Classical Heisenberg spins on the rhombohedral lattice of chains, with J₁, J₂, J₃, J₄ and J₆

The infinite rhombohedral lattice of chains consists of the integer points (x, y, z) with x − y ≡ z mod 3, with metric R² = 10x² + 10xy + 10y² + z². Each site has a classical unit vector S in three dimensions, and H = Σ J Sᵢ·Sⱼ, counting each pair once, with couplings labelled by symmetry class.

class | R² | example | pairs per site
1 | 9 | (0,0,0) to (0,0,3) | 1
2 | 11 | (0,0,0) to (1,0,1) | 3
3 | 14 | (0,0,0) to (0,1,2) | 3
4 | 26 | (0,0,0) to (1,0,4) | 3
6 | 35 | (0,0,0) to (0,1,5) | 3

Bound the ground-state energy per site, E₀, for (J₁, J₂, J₃, J₄, J₆) = (8, 3, 5, 1, 1), (10, 7, 6, 4, 1), (10, 5, 8, −1, −5) and (3, 2, 2, 1, 1).

Decimal bounds are rounded outwards (lower ones down, upper ones up). Gaps come from the printed bounds.

The Luttinger–Tisza method relaxes |S| = 1 on every site to ⟨|S|²⟩ = 1 on average. The energy is then a quadratic form in Fourier modes, so E₀ ≥ min λ(k), where λ is Λ = ½ Σ J e^(ik·r), summed over the separations r. Here k·r = ux + vy + wz.
Λ = J₁ cos 3w + J₂(cos(u+w) + cos(u−v−w) + cos(v−w)) + J₃(cos(u−2w) + cos(u−v+2w) + cos(v+2w)) + J₄(cos(u+4w) + cos(u−v−4w) + cos(v−4w)) + J₆(cos(u−5w) + cos(u−v+5w) + cos(v+5w))

Symmetric points of the zone give:
k₁ = (0°, 0°, 0°): J₁ + 3J₂ + 3J₃ + 3J₄ + 3J₆
k₂ = (180°, 0°, 0°): J₁ − J₂ − J₃ − J₄ − J₆
k₃ = (−60°, 60°, 60°): J₂ + J₆ − J₁ − J₃ − J₄
k₄ = (120°, −120°, 60°): 3J₃ + 3J₄ − J₁ − 3J₂ − 3J₆

For (8, 3, 5, 1, 1), in terms of each class's mean C = ⟨Sᵢ·Sⱼ⟩, the energy per site is E = 8C₁ + 9C₂ + 15C₃ + 3C₄ + 3C₆ ≥ −38. A squared sum of the spins a, b, c, … of a cluster is never negative, and averaging it over the cluster's symmetry images constrains these means. Brackets give the classes of its pairs. Elaborate squares can do better than simple ones, but are listed only where they match the best bound from λ.
On the 5-site cluster a (1,0,−2), b (0,0,0), c (1,0,1), d (0,1,2), e (0,0,3) [ac, be in class 1; bc, cd, de in 2; ab, bd, ce in 3; ad in 4; ae in 6], ⟨|a + 2b + c + d + e|²⟩ = 8 + 6C₁ + 8C₂ + 10C₃ + 2C₄ + 2C₆, so L₁ = 4 + 3C₁ + 4C₂ + 5C₃ + C₄ + C₆ ≥ 0.
On the sites of L₁, ⟨|2a + 3b + c + d + e|²⟩ = 16 + 10C₁ + 10C₂ + 20C₃ + 4C₄ + 4C₆, so L₂ = 8 + 5C₁ + 5C₂ + 10C₃ + 2C₄ + 2C₆ ≥ 0. So E + 12 = L₁ + L₂ ≥ 0.
In floating point, λ = 38, −2, −10, −2 at the symmetric points. The least found is −12, at k = (−120°, 120°, 30°).
Coplanar spins at azimuth k·r on the site at r, with k = (−120°, 120°, 30°), all at polar angle 90° (as whenever none is given), have C = (0, 0, −1, 1, 0) and E = −12. So E₀ = −12. Relative to the size of the upper bound, the gaps were 217% (bonds) and 0 (squares). The lower bound used only ⟨|S|²⟩ = 1, so it holds for every mode. The uniform mode has eigenvalue 38, so at magnetization M, E ≥ −12 + 50M², and a field h ≥ 100, which adds −hM, saturates the spins.

For (10, 7, 6, 4, 1), E = 10C₁ + 21C₂ + 18C₃ + 12C₄ + 3C₆ ≥ −64.
On the tetrahedron a (0,1,−1), b (0,0,0), c (0,0,3), d (1,0,4) [bc in 1; ab, cd in 2; ac, bd in 4; ad in 6], ⟨|a + b + c + d|²⟩ = 4 + 2C₁ + 4C₂ + 4C₄ + 2C₆, so L₃ = 2 + C₁ + 2C₂ + 2C₄ + C₆ ≥ 0.
On (0,0,−3), (0,0,0), (1,0,1) [ab in 1; bc in 2; ac in 4], ⟨|2a − b + c|²⟩ = 6 − 4C₁ − 2C₂ + 4C₄, so L₄ = 3 − 2C₁ − C₂ + 2C₄ ≥ 0.
On the tetrahedron a (0,1,−1), b (0,0,0), c (1,0,1), d (0,0,3) [bd in 1; ab, bc in 2; ac, cd in 3; ad in 4], L₅ = ⟨|2a + b + c + d|²⟩ = 7 + 2C₁ + 6C₂ + 6C₃ + 4C₄ ≥ 0.
On a (1,0,−2), b (0,1,−1), c (0,0,0), d (1,0,1), e (0,1,2), f (0,0,3) [ad, be, cf in 1; ab, bc, cd, de, ef in 2; ac, bd, ce, df in 3; ae, bf in 4; af in 6], ⟨|a + b + c + d + e + f|²⟩ = 6 + 6C₁ + 10C₂ + 8C₃ + 4C₄ + 2C₆, so L₆ = 3 + 3C₁ + 5C₂ + 4C₃ + 2C₄ + C₆ ≥ 0. So E + 75/4 = (3/8)L₃ + (3/8)L₄ + (5/4)L₅ + (21/8)L₆ + (1/4)(1 + C₄) ≥ 0.
Here λ = 64, −8, −12, −4 at the symmetric points. The least found is −18.2344, at k = (120°, −120°, 8.9°). A grid of N steps along each reciprocal period misses at most B(2π/N)²/8, where B sums bounds on Λ's second derivatives in those phases. With B = 134, the grids N = 8, 64, 8192 (refined only where needed, in interval arithmetic) have the least λ = −17.6569, −18.2304, −18.2344, and so prove E₀ ≥ −28.0, −18.40, −18.2345.
Coplanar spins with k = (120°, −120°, 8.9°) have C = (0.893371, −0.627963, −0.211325, −0.910684, 0.250380) and E ≤ −18.2344. So −18.2345 ≤ E₀ ≤ −18.2344. The gaps were 251% (bonds), 2.8% (squares) and 0.00055% (Luttinger–Tisza, all from the grid and rounding).

For (10, 5, 8, −1, −5), E = 10C₁ + 15C₂ + 24C₃ − 3C₄ − 15C₆ ≥ −67.
On a (0,1,−1), b (0,0,0), c (1,0,1), d (0,1,2), e (0,0,3) [ad, be in 1; ab, bc, cd, de in 2; ac, bd, ce in 3; ae in 4], L₇ = ⟨|a + b + c + d + e|²⟩ = 5 + 4C₁ + 8C₂ + 6C₃ + 2C₄ ≥ 0.
On the tetrahedron a (1,0,−2), b (0,0,0), c (0,1,2), d (0,0,3) [bd in 1; cd in 2; ab, bc in 3; ac in 4; ad in 6], ⟨|b + c + d − a|²⟩ = 4 + 2C₁ + 2C₂ − 2C₄ − 2C₆, so L₈ = 2 + C₁ + C₂ − C₄ − C₆ ≥ 0.
On the tetrahedron a (0,0,−3), b (0,0,0), c (1,0,1), d (0,1,2) [ab in 1; bc, cd in 2; bd in 3; ac in 4; ad in 6], L₉ = ⟨|2a + b − c − d|²⟩ = 7 + 4C₁ − 2C₃ − 4C₄ − 4C₆ ≥ 0.
On (1,0,−2), (0,0,0), (0,0,3) [bc in 1; ab in 3; ac in 6], ⟨|2a + b − c|²⟩ = 6 − 2C₁ + 4C₃ − 4C₆, so L₁₀ = 3 − C₁ + 2C₃ − 2C₆ ≥ 0. So E + 1743/43 = (110/43)L₁ + (17/43)L₇ + (69/43)L₈ + (51/43)L₉ + (241/43)L₁₀ ≥ 0.
Here λ = 31, 3, −17, 11 at the symmetric points. A numerical search suggests the line k = (0, 0, q). Along it, with t = cos q, λ = −240t⁵ − 24t⁴ + 340t³ + 72t² − 90t − 27, which is least at t = 0.2436. The least found is −40.0270, at k = (0°, 0°, 75.9°). With B = 158, the grids N = 8, 64, 8192 have the least λ = −37.7990, −39.9270, −40.02698, and so prove E₀ ≥ −50.0, −40.118, −40.0270.
Coplanar spins with k = (0°, 0°, 75.9°) have C = (−0.673013, 0.243615, −0.881303, 0.553392, 0.942641) and E ≤ −40.0269. So −40.0270 ≤ E₀ ≤ −40.0269. The gaps were 67% (bonds), 1.3% (squares) and 0.00025% (Luttinger–Tisza, all from the grid and rounding).

For (3, 2, 2, 1, 1), E = 3C₁ + 6C₂ + 6C₃ + 3C₄ + 3C₆ ≥ −21.
On the sites of L₉, L₁₁ = ⟨|a + b + c + 2d|²⟩ = 7 + 2C₁ + 6C₂ + 4C₃ + 2C₄ + 4C₆ ≥ 0.
On the sites of L₇, ⟨|a + b + 2c + d + e|²⟩ = 8 + 4C₁ + 12C₂ + 10C₃ + 2C₄, so L₁₂ = 4 + 2C₁ + 6C₂ + 5C₃ + C₄ ≥ 0.
On the sites of L₈, L₁₃ = ⟨|2a + b + c + d|²⟩ = 7 + 2C₁ + 2C₂ + 6C₃ + 4C₄ + 4C₆ ≥ 0. So E + 93/14 = (3/7)L₆ + (9/28)L₁₁ + (3/14)L₁₂ + (9/28)L₁₃ ≥ 0.
Here λ = 21, −3, −3, −3 at the symmetric points. The least found is −6.5389, at k = (−120°, 120°, 7.6°). With B = 48, the grids N = 8, 64, 8192 have the least λ = −5.4853, −6.5387, −6.53887, and so prove E₀ ≥ −9.2, −6.597, −6.5389.
Coplanar spins with k = (−120°, 120°, 7.6°) have C = (0.92186, −0.38107, −0.70957, 0.00698, −0.92718) and E ≤ −6.5388. So −6.5389 ≤ E₀ ≤ −6.5388. The gaps were 221% (bonds), 1.6% (squares) and 0.0015% (Luttinger–Tisza, all from the grid and rounding).